Closed-form bounds for bisanthene in the Hubbard model

The molecule is C₂₈H₁₄, with the SMILES c1cc2cc3cccc4c5cccc6cc7cccc8c(c1)c2c(c34)c(c78)c65. Its 28 carbons, numbered in that order, have one π orbital each, and the 35 bonds are 1–2–…–22, 23–24–25, 26–27, 1–22, 3–23, 5–25, 9–25, 10–28, 14–28, 16–27, 20–27, 21–23, 24–26 and 26–28. The Hamiltonian is H = −t Σ hᵢⱼ + U Σ nᵢ↑nᵢ↓, where hᵢⱼ = Σσ (c†ᵢσ cⱼσ + h.c.) hops along a bond. Here t = 1 and U = 2, so energies are in units of t.

We bracket E₀, the lowest energy of this finite lattice model with 28 π electrons, from the bond graph and its spectrum. Working figures are rounded, while bounds come from interval arithmetic.

Bounds are rounded outwards (lower ones down, upper ones up), and working figures to the nearest. Gaps and percentages come from the printed bounds, and a percentage after “at least” is rounded down.

The graph is bipartite, with the 14 atoms 1, 3, 5, 7, 9, 11, 13, 15, 17, 19, 21, 24, 27 and 28 on one sublattice and 14 on the other, so by Lieb's theorem the ground state has spin 0. Its adjacency matrix A has no zero eigenvalues, and the eigenvalues are ±x, where y = x² solves y¹⁴ − 35y¹³ + 539y¹² − … + 256 = 0. So x = 2.70173, 2.28979, 2.27841, 1.89122, 1.69786, 1.65758, 1.34661, 1.31743, 1.10979, 1 (twice), 0.86645, 0.70462 and 0.17743. Dropping the repulsion gives E₀ ≥ −2Σx ≥ −40.078.

Langer and Mattis's bound splits H − 14 by spin, into two copies of Tσ + 0.5Σsᵢ(nᵢσ − ½), where Tσ is one spin's hopping and sᵢ = 2nᵢ,−σ − 1 = ±1 is conserved. With s the diagonal matrix of those signs, each is at least −½tr√(A² + 0.25 − 0.5(As + sA)). Changing sign on one sublattice reverses only the last term, so by concavity it can be dropped:
E₀ ≥ 14 − tr√(A² + 0.25) ≈ 14 − 2(2.7476 + 2.3437 + 2.3326 + 1.9562 + 1.7700 + 1.7313 + 1.4364 + 1.4091 + 1.2172 + 2×1.1180 + 1.0004 + 0.8640 + 0.5305) = −29.1500, and the certified bound is E₀ ≥ −29.151.

Counting closed walks avoids the eigenvalues. From tr A² = 70, Jensen's inequality gives E₀ ≥ 14 − 28√(5/2 + 0.25) ≥ −32.433. The graph has 35 bonds, 56 two-bond paths, 92 three-bond paths, 14 three-armed stars and eight 6-cycles, so tr A⁴ = 2×35 + 4×56 = 294 and tr A⁶ = 2×35 + 12×56 + 6×92 + 12×14 + 12×8 = 1558. The Gauss rule with these moments of y = x² has nodes at the roots of 119y² − 823y + 808, 1.1847 and 5.7312, with weights 19.8998 and 8.1002. It can only overestimate √(y + 0.25), whose fourth derivative is negative, so E₀ ≥ −29.647, which recovers 85% of the 3.282 that Jensen lost.

For upper bounds, let the two spins fill the negative levels of −A with opposite staggered potentials ±Δ. At Δ = 0.2, with ω = √(x² + Δ²), each eigenvalue ±x contributes −x²/ω to the hopping energy and Δ/ω to the total staggered moment.

x | eigenvalues | ω | x²/ω | Δ/ω
2.70173 | 2 | 2.7091 | 2.6944 | 0.0738
2.28979 | 2 | 2.2985 | 2.2811 | 0.0870
2.27841 | 2 | 2.2872 | 2.2697 | 0.0874
1.89122 | 2 | 1.9018 | 1.8807 | 0.1052
1.69786 | 2 | 1.7096 | 1.6862 | 0.1170
1.65758 | 2 | 1.6696 | 1.6456 | 0.1198
1.34661 | 2 | 1.3614 | 1.3320 | 0.1469
1.31743 | 2 | 1.3325 | 1.3025 | 0.1501
1.10979 | 2 | 1.1277 | 1.0922 | 0.1774
1.00000 | 4 | 1.0198 | 0.9806 | 0.1961
0.86645 | 2 | 0.8892 | 0.8443 | 0.2249
0.70462 | 2 | 0.7325 | 0.6778 | 0.2730
0.17743 | 2 | 0.2674 | 0.1177 | 0.7479

The hopping energy is −39.5708, and the moment per atom is m = 0.19304. Each atom's double occupancy is (1 − mᵢ²)/4, and uneven moments only lower the total, so this spin-density wave's repulsion is at most 14(1 − m²) ≈ 13.4783, and E₀ ≤ −26.092. A self-consistent unrestricted determinant reaches −26.140, with |n↑ − n↓| = 0.37 (4, 15), 0.25 (2, 6, 13, 17), 0.23 (8, 11, 19, 22), 0.17 (1, 7, 12, 18), 0.15 (24, 26), 0.14 (9, 10, 20, 21), 0.13 (3, 5, 14, 16) and 0.12 (23, 25, 27, 28) on the atoms in brackets.

The free determinant Φ can also be mixed with Σ(nᵢ↑ − ½)(nᵢ↓ − ½)Φ. Φ's bond orders pᵢⱼ = (sign A)ᵢⱼ are 0.710 (1–2), 0.625 (1–22), 0.541 (2–3), 0.591 (3–4), 0.500 (3–23), 0.637 (8–9), 0.423 (9–10), 0.528 (9–25), 0.547 (23–24) and 0.477 (24–26) up to symmetry. Before rounding, they have Σp⁴ = 4.259 over all pairs and Σp³ = 6.905 over bonds. By Wick's theorem the new state has norm² v = (28 + 2×4.259)/16 = 2.282, and lies (40.078 + 2×6.905)/(4v) = 5.904 above Φ. This two-state mixture has about −26.078 + 2.952 − √(2.952² + 4v), and gives E₀ ≤ −27.350.

With the two-state mixture, −29.151 ≤ E₀ ≤ −27.350, a gap of 6.6% of that state's binding energy from separate atoms. A matrix-product state of bond dimension 200 reaches −27.434, so at least 4% of that gap is on the upper side. The ground state is also a trial state at any other U′, with energy E₀ + (U′ − 2)D, where D = Σ⟨nᵢ↑nᵢ↓⟩. Langer and Mattis's bound is −36.812 at U′ = 0.5 and −20.948 at U′ = 4.5, so (−20.948 + 27.434)/2.5 ≤ D ≤ (−27.434 + 36.812)/1.5. The mean double occupancy D/28 therefore lies between 0.092 and 0.224.